Two electrons in a cavity of radius 4, lowest ³S state: a lower bound from the local energy, built term by term

Electrons 1 and 2 move around a fixed centre. Their distances from it are a and b, and from each other u, and ∇ acts on the coordinates of both. A hard wall confines them to a ≤ 4 and b ≤ 4. E is the lowest level with orbital angular momentum 0 whose spatial wave function is antisymmetric in 1 and 2. In atomic units
  H = −∇²/2 + V, with V = 1/u.
A large variational calculation gives E ≈ 1.90314 (computed). The task is to prove a lower bound without a basis set.

Use Hylleraas's coordinates s = a + b, t = a − b and u. Let p = ab, and let c = (a² + b² − u²)/(2ab) be the cosine of the angle at the centre. So V = 1/u, and the configurations are |t| ≤ u ≤ s, with a ≤ 4 and b ≤ 4. The lowest state is unique and has no nodes beyond those that its symmetry forces, so it is χ times a function of s, t and u that is even in t, where χ = st. As ∇²χ = 0, ∇²(χf) = χΔf, where Δf = ∇²f + 2∇χ·∇f/χ. Then
  |∇s|² = 2, |∇t|² = 2, |∇u|² = 2, ∇s·∇t = 0, ∇s·∇u = s(1 − c)/u, ∇t·∇u = t(1 + c)/u, Δs = 4/s + 2s/p, Δt = 4/t − 2t/p, Δu = 8/u.

The local energy of φ = χ exp(−S) is
  W = Hφ/φ = V + ΔS/2 − |∇S|²/2.
For any state ψ of this form, integration by parts gives ⟨ψ|H − W|ψ⟩ = ∫|∇ψ − ψ∇φ/φ|²/2 ≥ 0, so E ≥ inf W (Barta's inequality). Here S must be finite inside the region. It may have cusps, but no kink across a surface, which would add a delta function to W. W is concave in the coefficients of S, so optimizing them is a convex problem with one constraint for each configuration, and only a few constraints are active. Adding a multiple of f to S changes W at the rate Δf/2 − ∇S·∇f. It can raise the best bound by at most its coefficient times the sum of these rates, weighted by the active constraints' Lagrange multipliers. Limits are for ε → 0⁺. Where W diverges, the constraint is that its leading coefficient is not negative, and the rates are those of that coefficient. The rates use the printed coefficients. Multipliers and optimized values are only computed. The multipliers add up to 1, apart from those where W diverges, and negligible ones are left out. “Proved” means that W ≥ the bound, with its denominators cleared, was verified rigorously for all configurations by Bernstein subdivision. Proved bounds are rounded down, and the gaps and their percentages come from the bounds and E as printed.

Start with S = αu + β(ln(16 − a²) + ln(16 − b²)), for which
  W = (4α + 1)/u − α² − 3β/(16 − a²) − 2βa/(s(16 − a²)) − 2βa/(t(16 − a²)) − 2βa²/(16 − a²)² − 3β/(16 − b²) − 2βb/(s(16 − b²)) + 2βb/(t(16 − b²)) − 2βb²/(16 − b²)² − (−βa/(16 − a²) − βb/(16 − b²))² − (βb/(16 − b²) − βa/(16 − a²))² − αs(1 − c)(−βa/(16 − a²) − βb/(16 − b²))/u − αt(1 + c)(βb/(16 − b²) − βa/(16 − a²))/u.
With β = −1 and α = 0.2, E ≥ 1.21 is proved, which leaves a gap of 0.69 to the computed E.
At the optimum, the active constraints are:
  (1) s = 3.75, t = 0, u = 3.75 (in line on opposite sides of the centre): multiplier 1
  (2) s = 4, t = 4 − ε, u = 4 (electron 2 at the centre, electron 1 at the wall, in line on opposite sides of the centre): ε²W → −2β² − 2β, multiplier 0.33

Each new term comes from a scan of simple ones, with constants sized from the variational wave function. Every candidate in turn is added, with all the coefficients roughly optimized, and one is picked by how much of the gap it closes, with a penalty for a long Δf. The other candidates shown are sampled afterwards, favouring those that gain, but leaving out any that beat it or nearly tie. Pairs of the candidates shown are tried too, though some may be skipped. A pair is kept only if it looks clearly better than those tried that include the term picked and have no tiny coefficient. The search also tries dropping a term that it added earlier, or changing any constant in it. These tries are reported only when they are adopted.

Round 1. About 100 candidates are tried for a term γf, including these:
  f = ln(20 + a²) + ln(20 + b²), Δf = 6/(20 + a²) + 4a/(s(20 + a²)) + 4a/(t(20 + a²)) − 4a²/(20 + a²)² + 6/(20 + b²) + 4b/(s(20 + b²)) − 4b/(t(20 + b²)) − 4b²/(20 + b²)².
  f = su², Δf = 4s(6 − c) + 4u²/s + 2su²/p.
  f = u²/s, Δf = 4(4 + c)/s − 2u²/(sp).
  f = s³, Δf = 24s + 6s³/p.
With all the coefficients optimized again:
  f | rates at (1), (2) | weighted sum | best γ | bound
  ln(20 + a²) + ln(20 + b²) | 0.21, 0 | 0.21 | 2.6 | 1.64
  su² | 33, 0 | 33 | 0.0063 | 1.39
  u²/s | −0.47, 0 | −0.47 | −0.37 | 1.34
  s³ | 48, 0 | 48 | 0.0065 | 1.48
Keep ln(20 + a²) + ln(20 + b²), so that S = αu + β(ln(16 − a²) + ln(16 − b²)) + γ(ln(20 + a²) + ln(20 + b²)).
With γ = 2.5, β = −1 and α = −0.1, E ≥ 1.63 is proved, which leaves a gap of 0.27.
At the optimum, the active constraints are:
  (1) s = 4.8, t = 0, u = 3.5 (94° apart as seen from the centre): multiplier 1
  (2) s = 4, t = 4 − ε, u = 4 (electron 2 at the centre, electron 1 at the wall, in line on opposite sides of the centre): ε²W → −2β² − 2β, multiplier 0.3

Round 2. About 100 candidates are tried for a term δf, including these:
  f = s²t², Δf = 12s² + 12t².
  f = a⁴ + b⁴, Δf = 18(s² + t²).
  f = (s² + t²)², Δf = 96(s² + t²).
  f = 1/(20 + s + u), Δf = −4/(s(20 + s + u)²) − 8/(u(20 + s + u)²) − 2s/(p(20 + s + u)²) + 8/(20 + s + u)³ + 4s(1 − c)/(u(20 + s + u)³).
With all the coefficients optimized again:
  f | rates at (1), (2) | weighted sum | best δ | bound
  s²t² | 140, 0 | 140 | 0.0013 | 1.805
  a⁴ + b⁴ | 110, 0 | 110 | 0.0021 | 1.846
  (s² + t²)² | 340, 0 | 340 | 0.00053 | 1.802
  1/(20 + s + u) | 0.00092, 0 | 0.00092 | no gain (meaning under about 1% of what is left to gain)
Keep a⁴ + b⁴, so that S = αu + β(ln(16 − a²) + ln(16 − b²)) + γ(ln(20 + a²) + ln(20 + b²)) + δ(a⁴ + b⁴).
With δ = 0.0021, γ = 2.2, β = −0.99 and α = −0.14, E ≥ 1.843 is proved, which leaves a gap of 0.060.
At the optimum, the active constraints are:
  (1) s = 4.2, t = 0, u = 2.9 (87° apart as seen from the centre): multiplier 0.76
  (2) s = 3.73, t = 3.46, u = 3.46 (in line on the same side of the centre): multiplier 0.24

Round 3. About 100 candidates are tried for a term ηf, including these:
  f = t⁴/s³, Δf = 40t²/s³ + 12t⁴/s⁵ − 14t⁴/(s³p).
  f = s²t².
  f = u²/(5 + s)³, Δf = 20/(5 + s)³ − 12s(1 − c)/(5 + s)⁴ − 12u²/(s(5 + s)⁴) − 6su²/(p(5 + s)⁴) + 24u²/(5 + s)⁵.
  f = ln(10 + t²), Δf = 12/(10 + t²) − 4t²/(p(10 + t²)) − 8t²/(10 + t²)².
  f = t²u/s², Δf = 8t²(1 + c)/(s²u) + 12u/s² + 4t²u/s⁴ − 8t²u/(s²p).
  f = u², Δf = 20.
With all the coefficients optimized again:
  f | rates at (1), (2) | weighted sum | best η | bound
  t⁴/s³ | 0, −36 | −8.6 | −0.011 | 1.853
  s²t² | 106, −408 | −17 | −0.0011 | 1.862
  u²/(5 + s)³ | 0.0048, −0.043 | −0.0067 | no gain
  ln(10 + t²) | 0.6, −3.0 | −0.26 | no gain
  t²u/s² | 0.99, −23 | −4.8 | −0.0030 | 1.848
  u² | 5.1, −9.8 | 1.5 | 0.011 | 1.858
Keep s²t², so that S = αu + β(ln(16 − a²) + ln(16 − b²)) + γ(ln(20 + a²) + ln(20 + b²)) + δ(a⁴ + b⁴) + ηs²t².
With η = −0.001, δ = 0.0035, γ = 2.04, β = −0.97 and α = −0.13, E ≥ 1.86 is proved, which leaves a gap of 0.043.
At the optimum, the active constraints are:
  (1) s = 4, t = 0, u = 3 (97° apart as seen from the centre): multiplier 0.75
  (2) s = 4.83, t = 2.35, u = 3.14 (59° apart as seen from the centre): multiplier 0.25

Round 4. Try other constants in the term ln(20 + a²) + ln(20 + b²), written as ln(k + a²) + ln(k + b²):
  k = 3: 1.722
  k = 10: 1.833
  k = 50: 1.872
  k = 100: 1.873
Keep k = 100, so that S = αu + β(ln(16 − a²) + ln(16 − b²)) + γ(ln(100 + a²) + ln(100 + b²)) + δ(a⁴ + b⁴) + ηs²t².
With η = −0.0009, δ = 0.0022, γ = 9.6, β = −1 and α = −0.13, E ≥ 1.872 is proved, which leaves a gap of 0.031.
At the optimum, the active constraints are:
  (1) s = 4.9, t = 0, u = 2.9 (73° apart as seen from the centre): multiplier 0.48
  (2) s = 3, t = 0, u = 3 (in line on opposite sides of the centre): multiplier 0.3
  (3) s = 3.76, t = 3.4, u = 3.4 (in line on the same side of the centre): multiplier 0.22
  (4) s = 4, t = 4 − ε, u = 4 (electron 2 at the centre, electron 1 at the wall, in line on opposite sides of the centre): ε²W → −2β² − 2β, multiplier 0.027

Round 5. About 100 candidates are tried for a term ζf, including these:
  f = ln(20 + s + u), Δf = 4/(s(20 + s + u)) + 8/(u(20 + s + u)) + 2s/(p(20 + s + u)) − 4/(20 + s + u)² − 2s(1 − c)/(u(20 + s + u)²).
  f = t⁴/s³.
  f = ln(3 + u), Δf = 8/(u(3 + u)) − 2/(3 + u)².
  f = su².
  f = st²/(50 + s² + t²), Δf = 12s/(50 + s² + t²) + 4t²/(s(50 + s² + t²)) − 2st²/(p(50 + s² + t²)) − 48st²/(50 + s² + t²)² − 4s³t²/(p(50 + s² + t²)²) + 4st⁴/(p(50 + s² + t²)²) + 16s³t²/(50 + s² + t²)³ + 16st⁴/(50 + s² + t²)³.
  f = t²/(10 + u)², Δf = 12/(10 + u)² − 4t²/(p(10 + u)²) − 8t²(3 + c)/(u(10 + u)³) + 12t²/(10 + u)⁴.
With all the coefficients optimized again:
  f | rates at (1), (2), (3), (4) | weighted sum | best ζ | bound
  ln(20 + s + u) | −0.017, 0.061, 0.057, 0 | 0.023 | no gain
  t⁴/s³ | 0, 0, −24, 0 | −5.3 | −0.0017 | 1.8740
  ln(3 + u) | 0.036, 0.061, −0.27, 0 | −0.024 | −0.73 | 1.8853
  su² | 21, 38, 3.8, 0 | 22 | 0.0011 | 1.8830
  st²/(50 + s² + t²) | 0.40, 0.31, −1.8, 0 | −0.11 | no gain
  t²/(10 + u)² | 0.036, 0.036, −0.27, 0 | −0.031 | no gain
Keep ln(3 + u), so that S = αu + β(ln(16 − a²) + ln(16 − b²)) + γ(ln(100 + a²) + ln(100 + b²)) + δ(a⁴ + b⁴) + ηs²t² + ζ ln(3 + u).
With ζ = −0.7, η = −0.0009, δ = 0.00213, γ = 9.54, β = −1 and α = −0.012, E ≥ 1.885 is proved, which leaves a gap of 0.018.
At the optimum, the active constraints are:
  (1) s = 4.8, t = 0, u = 2.7 (68° apart as seen from the centre): multiplier 0.45
  (2) s = 4.35, t = 2.56, u = 4.35 (in line on opposite sides of the centre): multiplier 0.33
  (3) s = 2.3, t = 0, u = 2.3 (in line on opposite sides of the centre): multiplier 0.22
  (4) s = 4, t = 4 − ε, u = 4 (electron 2 at the centre, electron 1 at the wall, in line on opposite sides of the centre): ε²W → −2β² − 2β, multiplier 0.077
  (5) s = ε, t = 0, u = ε (both at the centre, in line on opposite sides of the centre): εW → 4α + 4ζ/3 + 1, multiplier 0.0022

Round 6. About 90 candidates are tried for a term κf, including these:
  f = t²/(3 + u), Δf = 12/(3 + u) − 4t²/(p(3 + u)) − 4t²(3 + c)/(u(3 + u)²) + 4t²/(3 + u)³.
  f = t²u/(10 + s)³, Δf = 4t²(3 + c)/(u(10 + s)³) + 12u/(10 + s)³ − 4t²u/(p(10 + s)³) + 6st²(c − 1)/(u(10 + s)⁴) − 12t²u/(s(10 + s)⁴) − 6st²u/(p(10 + s)⁴) + 24t²u/(10 + s)⁵.
  f = t⁴, Δf = 40t² − 8t⁴/p.
  f = u²/(10 + s)², Δf = 20/(10 + s)² − 8s(1 − c)/(10 + s)³ − 8u²/(s(10 + s)³) − 4su²/(p(10 + s)³) + 12u²/(10 + s)⁴.
  f = t²/(1 + u), Δf = 12/(1 + u) − 4t²/(p(1 + u)) − 4t²(3 + c)/(u(1 + u)²) + 4t²/(1 + u)³.
  f = t²u², Δf = 4t²(7 + 2c) + 12u² − 4t²u²/p.
  f = t²/(s + u), Δf = 12/(s + u) − 4t²/(p(s + u)) − 4t²/(s(s + u)²) − 4t²(3 + c)/(u(s + u)²) − 2st²/(p(s + u)²) + 4st²(1 − c)/(u(s + u)³) + 8t²/(s + u)³.
With all the coefficients optimized again:
  f | rates at (1), (2), (3), (4), (5) | weighted sum | best κ | bound
  t²/(3 + u) | 1.1, −1.0, 1.1, 0, 0 | 0.41 | no gain
  t²u/(10 + s)³ | 0.0050, −0.016, 0.0074, 0, 0 | −0.0014 | −1.1 | 1.8865
  t⁴ | 0, −70, 0, 0, 0 | −23 | −0.000094 | 1.8867
  u²/(10 + s)² | 0.024, −0.061, 0.031, 0, 0 | −0.0025 | −0.63 | 1.8861
  t²/(1 + u) | 1.6, −1.3, 1.8, 0, 0 | 0.69 | no gain
  t²u² | 44, −260, 32, 0, 0 | −59 | −0.000086 | 1.8888
  t²/(s + u) | 0.8, −0.78, 1.3, 0, 3 | 0.40 | no gain
Keep t²u², so that S = αu + β(ln(16 − a²) + ln(16 − b²)) + γ(ln(100 + a²) + ln(100 + b²)) + δ(a⁴ + b⁴) + ηs²t² + ζ ln(3 + u) + κt²u².
With κ = −0.00009, ζ = −0.7, η = −0.0009, δ = 0.00222, γ = 9.6, β = −1 and α = −0.014, E ≥ 1.888 is proved, which leaves a gap of 0.015.
The search went further, but those steps are left out, as each gained little or was not proved.

In all, S = −0.014u − (ln(16 − a²) + ln(16 − b²)) + 9.6(ln(100 + a²) + ln(100 + b²)) + 0.00222(a⁴ + b⁴) − 0.0009s²t² − 0.7 ln(3 + u) − 0.00009t²u²
gives E ≥ 1.888. The gap is 2.2% of the first one. Optimized, all the terms give 1.8888, and leaving out one that was added earlier would give:
  without ln(100 + a²) + ln(100 + b²): 1.51
  without a⁴ + b⁴: 1.843
  without s²t²: 1.862
  without ln(3 + u): 1.874